The 3pσ level of LiH³⁺ at R = 3 bohr

An electron in ℝ³ has H = −½Δ − 3/r_A − 1/r_B in atomic units, with A and B fixed 3 apart. In ξ = (r_A+r_B)/3 and η = (r_B−r_A)/3, 3pσ has axial angular momentum m = 0, one node in ξ and one node in η. We enclose the 3pσ eigenvalue E.

Bounds are rounded outwards (lower ones down, upper ones up). Gaps and percentages come from the printed numbers, unless stated otherwise.

At R = 0 the level is the 3p state of charge 4, at −8/9. 2sσ and 3pσ never cross, so at large R they end at −9/8 (n = 2 on A) and −1/2 (n = 3 on A), 3pσ with parabolic numbers n₁ = 1, n₂ = 1.

With E = −(2/9)p², 2r_Ar_B(H−E) splits into
X = −∂(ξ²−1)∂ + p²(ξ²−1) − 12ξ on ξ > 1 and Y = −∂(1−η²)∂ + p²(1−η²) − 6η on |η| < 1.
Let α be X's second eigenvalue, and β Y's second. Both grow with p, and they cancel at the p of 3pσ. So any p and λ with α ≥ λ ≥ −β prove E ≥ −(2/9)p², and the reverse inequalities prove the reverse.

For a lower bound take p = 1.89 and λ = −4.95, and put ν = 12/2p = 200/63 and x = 3.78(ξ−1). Expand in Laguerre functions, f = e^(−x/2) Σ cₖLₖ(x). X is the diagonal 7.56(k+1/2) − ν(ν−1) − 12, plus D†D with D = x d/dx + x/2 − 137/63. D†D is a sum of squares that link neighbouring k. Dropping the squares that reach k ≥ 3 can only lower X + 4.95. It leaves a diagonal tail ≥ 12.5 and this form, exact in the proof and rounded here:
−10.17c₀² − 2.614c₁² + 4.946c₂² + (2.175c₀ + c₁)² + (1.175c₁ + 2c₂)².
Gaussian elimination, here and below on the exact form, gives the pivots −5.44 (c₀), 0.635 (c₁), 0.252 (c₂). Each negative one counts an eigenvalue under λ, and with one negative pivot, α ≥ −4.95.

On series Σ (2l+1)uₗPₗ(η) of Legendre polynomials, Y − 4.95 has the form Σ [(2l+1)(l²+l−10.95)uₗ² + 6(l+1)(uₗ−uₗ₊₁)² + 3.5721(l+1)(l+2)(uₗ−uₗ₊₂)²/(2l+3)]. Dropping the squares that reach l ≥ 5 leaves a tail ≥ 19.05 and this symmetric 5×5 band matrix:
l | diagonal | to l+1 | to l+2 | pivot
0 | −2.569 | −6 | −2.381 | −2.57
1 | −4.563 | −12 | −4.287 | 9.45
2 | 13.76 | −18 | −6.124 | 11.6
3 | 53.64 | −24 | – | 13.9
4 | 111.6 | – | – | 19.9
With one negative pivot, β ≥ 4.95 and E ≥ −(2/9)(1.89)² ≥ −0.794.

For an upper bound keep every square, but set the coefficients with k ≥ 3 or l ≥ 5 to zero, which can only raise α and β. At p = 1.87, λ = −5.1 and ν = 600/187, X + 5.1 gives
−10.25c₀² − 2.766c₁² + 4.714c₂² + (2.209c₀ + c₁)² + (1.209c₁ + 2c₂)² + (0.2086c₂)²,
with pivots −5.37 (c₀), 0.603 (c₁), −0.933 (c₂), so α < −5.1. Y − 5.1 gives Σ [(2l+1)(l²+l−11.1)uₗ² + 6(l+1)(uₗ−uₗ₊₁)² + 3.4969(l+1)(l+2)(uₗ−uₗ₊₂)²/(2l+3)]:
l | diagonal | to l+1 | to l+2 | pivot
0 | −2.769 | −6 | −2.331 | −2.77
1 | −5.104 | −12 | −4.196 | 7.90
2 | 12.83 | −18 | −5.995 | 8.68
3 | 60.27 | −24 | – | 3.81
4 | 149.6 | – | – | −253
With 2 negative pivots, β < 5.1 and E < −0.777.

Keeping N Laguerre and L Legendre terms, and tuning p, gives these bounds on E. The spreads are the distances between the two bounds on α, and on β, at the true p.
N | L | α spread | β spread | lower | upper | gap/(−E) | time
0 | 0 | – | – | −2.01 | none | – | 4 ms
3 | 3 | 0.002 | 2 | −0.874 | −0.753 | 15% | 7 ms
3 | 5 | 0.002 | 0.1 | −0.7909 | −0.7834 | 0.96% | 9 ms
3 | 7 | 0.002 | 0.0004 | −0.78409 | −0.78392 | 0.022% | 9 ms
4 | 9 | 3×10⁻⁵ | 2×10⁻⁷ | −0.7839855 | −0.7839837 | 0.00023% | 8 ms
5 | 9 | 1×10⁻⁶ | 2×10⁻⁷ | −0.783984473 | −0.783984394 | 1.0×10⁻⁵% | 9 ms
The first row, with no squares, solves 6p + 6/p − 36/p² = 16. With long cuts but one whole group of squares omitted, the bound is −1.48 without 6(1−η) (89% too low), −0.996 without p²(1−η²) (27% too low) and −0.923 without D†D (18% too low).

Uncertified, the eigenfunctions of X and Y for 3pσ have ⟨ξ⟩ = 1.817, ⟨ξ²⟩ = 3.906, ⟨η⟩ = 0.028 and ⟨η²⟩ = 0.297. So ⟨1/r_A⟩ = (2/3)(1.817 + 0.028)/(3.906 − 0.297) = 0.341, ⟨1/r_B⟩ = (2/3)(1.817 − 0.028)/(3.906 − 0.297) = 0.330. Their unrounded values give ⟨−½Δ⟩ = 0.569 and, by the virial theorem, dE/dR = 0.072.

Going through the united atom's n = 3 shell, cuts that reach a gap of 0.01% before rounding give:
level | ξ, η nodes | p | N | L | E
3sσ | 2, 0 | 1.7 | 5 | 6 | [−0.66830, −0.66825]
3pσ | 1, 1 | 1.9 | 4 | 7 | [−0.78401, −0.78398]
3pπ | 1, 0 | 1.8 | 3 | 6 | [−0.70559, −0.70554]
3dσ | 0, 2 | 2.3 | 3 | 8 | [−1.1934, −1.1933]
3dπ | 0, 1 | 2.0 | 3 | 7 | [−0.85728, −0.85726]
3dδ | 0, 0 | 1.8 | 3 | 5 | [−0.75378, −0.75371]
This proves 3dσ < 3dπ < 3pσ < 3dδ < 3pπ < 3sσ.